The magnetization curve of the spin-(½, 1) Heisenberg chain with single-ion anisotropy

Each cell n ∈ ℤ has spins aₙ and bₙ of lengths ½ and 1 (ħ = 1), and

H = H₀ − h Sᶻ_total, with H₀ = Σₙ [aₙ·bₙ + bₙ·aₙ₊₁ + 2 (bᶻₙ)²].

Bound M, the ground state's Sᶻ per cell, for h ≥ 0.

Bounds on energies, M and h are rounded outwards (lower ones down, upper ones up). Widths come from the printed bounds.

Let e(h) be the ground-state energy per cell. At h = 2.4, the translates of

K = 0.6 a₂·b₂ + 0.4 a₃·b₃ + 0.4 b₁·a₂ + 0.6 b₂·a₃ + 0.26 (bᶻ₁)² + 1.48 (bᶻ₂)² + 0.26 (bᶻ₃)² − 1.2 aᶻ₂ − 1.2 aᶻ₃ − 0.44 bᶻ₁ − 1.52 bᶻ₂ − 0.44 bᶻ₃

add up to H. The lowest sectors of K begin at −1.155 for total Sᶻ = 0 (26 states), −1.6338 for 1 (22), −1.6342 for 2 (13) and −1.512 for 3 (5). So e(2.4) ≥ −1.635.

Below, L ≤ e comes in the same way from clusters of up to nine spins, with optimized weights. These are separate certificates, which are not printed, and L(2.4) = −1.6225 improves on the bound from K. A matrix-product state with ⟨H₀⟩ ≤ ε and magnetization m (both rounded safely) gives e ≤ U = ε − hm, rounded up. Reversing all spins shows that M ≥ 0 for h > 0. A ground state at h is a trial state at h′, so (h′ − h)M ≤ U(h) − L(h′), and the best h′ on each side gives the last column. A cluster certificate proves M = 1.5 for h > 4.001.

h | ε | m | U | L | proved M
0 | −0.7314 | 0 | −0.7314 | −0.75 | within ±0.12
0.4 | −0.7026 | 0.1431 | −0.7598 | −0.779 | 0.02 to 0.27
0.8 | −0.6046 | 0.3043 | −0.848 | −0.866 | 0.17 to 0.45
1.2 | −0.4195 | 0.5 | −1.0195 | −1.0246 | 0.38 to 0.51
1.6 | −0.4195 | 0.5 | −1.2195 | −1.222 | 0.487 to 0.504
2 | −0.4195 | 0.5 | −1.4195 | −1.4211 | 0.493 to 0.508
2.4 | −0.4195 | 0.5 | −1.6195 | −1.6225 | 0.496 to 0.582
2.8 | 0.0463 | 0.6729 | −1.8378 | −1.852 | 0.53 to 0.81
3.2 | 0.5909 | 0.8549 | −2.1447 | −2.161 | 0.73 to 0.98
3.6 | 1.234 | 1.0436 | −2.5229 | −2.535 | 0.90 to 1.20
4 | 3.00001 | 1.5 | −2.99999 | −3.00001 | 1.16 to 1.5
4.4 | 3 | 1.5 | −3.6 | −3.6 | 1.5

The trial energy −0.4195 − 0.5h exceeds L(1.2) by at most 0.0051 and L(2.4) by at most 0.003, so 0.5 − 0.0051/(h − 1.2) ≤ M ≤ 0.5 + 0.003/(2.4 − h) in between. For 1.5 ≤ h ≤ 2.1, this keeps M within 0.483 to 0.510, where 1/2 is 1/3 of saturation. The trial state at h = 1.2 has, averaged over n, ⟨aᶻₙ⟩ = 0.345, ⟨bᶻₙ⟩ = 0.154, ⟨aₙ·bₙ⟩ = −0.372, ⟨bₙ·aₙ₊₁⟩ = −0.372 and ⟨(bᶻₙ)²⟩ = 0.162.

At h = 2, the rows 1.6 and 2.4 give (−1.222 + 1.4195)/0.4 ≤ M ≤ (−1.4195 + 1.6225)/0.4. That interval depends on the cluster (a run of sites in the order a₁, b₁, a₂, …) as follows. The row b₁…b₃ beats the −1.635 of K on the same cluster, because K has simple weights in place of the optimal ones.

best of up to three clusters of each length, by the sum of both L | L(1.6) | L(2.4) | M(2) | width, as a part of saturation | time
b₁a₂b₂ | −1.39 | −1.70001 | 0.07 to 0.71 | 43% | 0.04 s
a₁…b₂ | −1.281 | −1.681 | 0.34 to 0.66 | 21% | 0.07 s
b₁…b₃ | −1.243 | −1.634 | 0.441 to 0.537 | 6.4% | 0.08 s
a₁…b₃ | −1.234 | −1.634 | 0.463 to 0.537 | 4.9% | 0.2 s
b₁…b₄ | −1.226 | −1.6251 | 0.483 to 0.514 | 2.1% | 0.7 s
a₁…b₄ | −1.2243 | −1.6251 | 0.488 to 0.514 | 1.7% | 3 s
first table (up to 9 spins) | −1.222 | −1.6225 | 0.493 to 0.508 | 1.0% | 4 s

The rounded table can't prove an exactly flat plateau, but it limits how wide one can be. A state of magnetization M has ⟨H₀⟩ ≥ L + hM for every row of the first table. To be a ground state it must lie at or below every trial energy, which is possible only between the fields listed here for chosen values of M.

M | ⟨H₀⟩ ≥ | lowest h | highest h
0 | −0.75 | 0 | (−0.7026 + 0.75)/0.1431 ≤ 0.34
1/2 | −0.4211 | (−0.4211 + 0.6046)/(0.5 − 0.3043) ≥ 0.93 | (0.0463 + 0.4211)/(0.6729 − 0.5) ≤ 2.71
1 | 1.065 | (1.065 − 0.5909)/(1 − 0.8549) ≥ 3.26 | (3 − 1.065)/(1.5 − 1) ≤ 3.87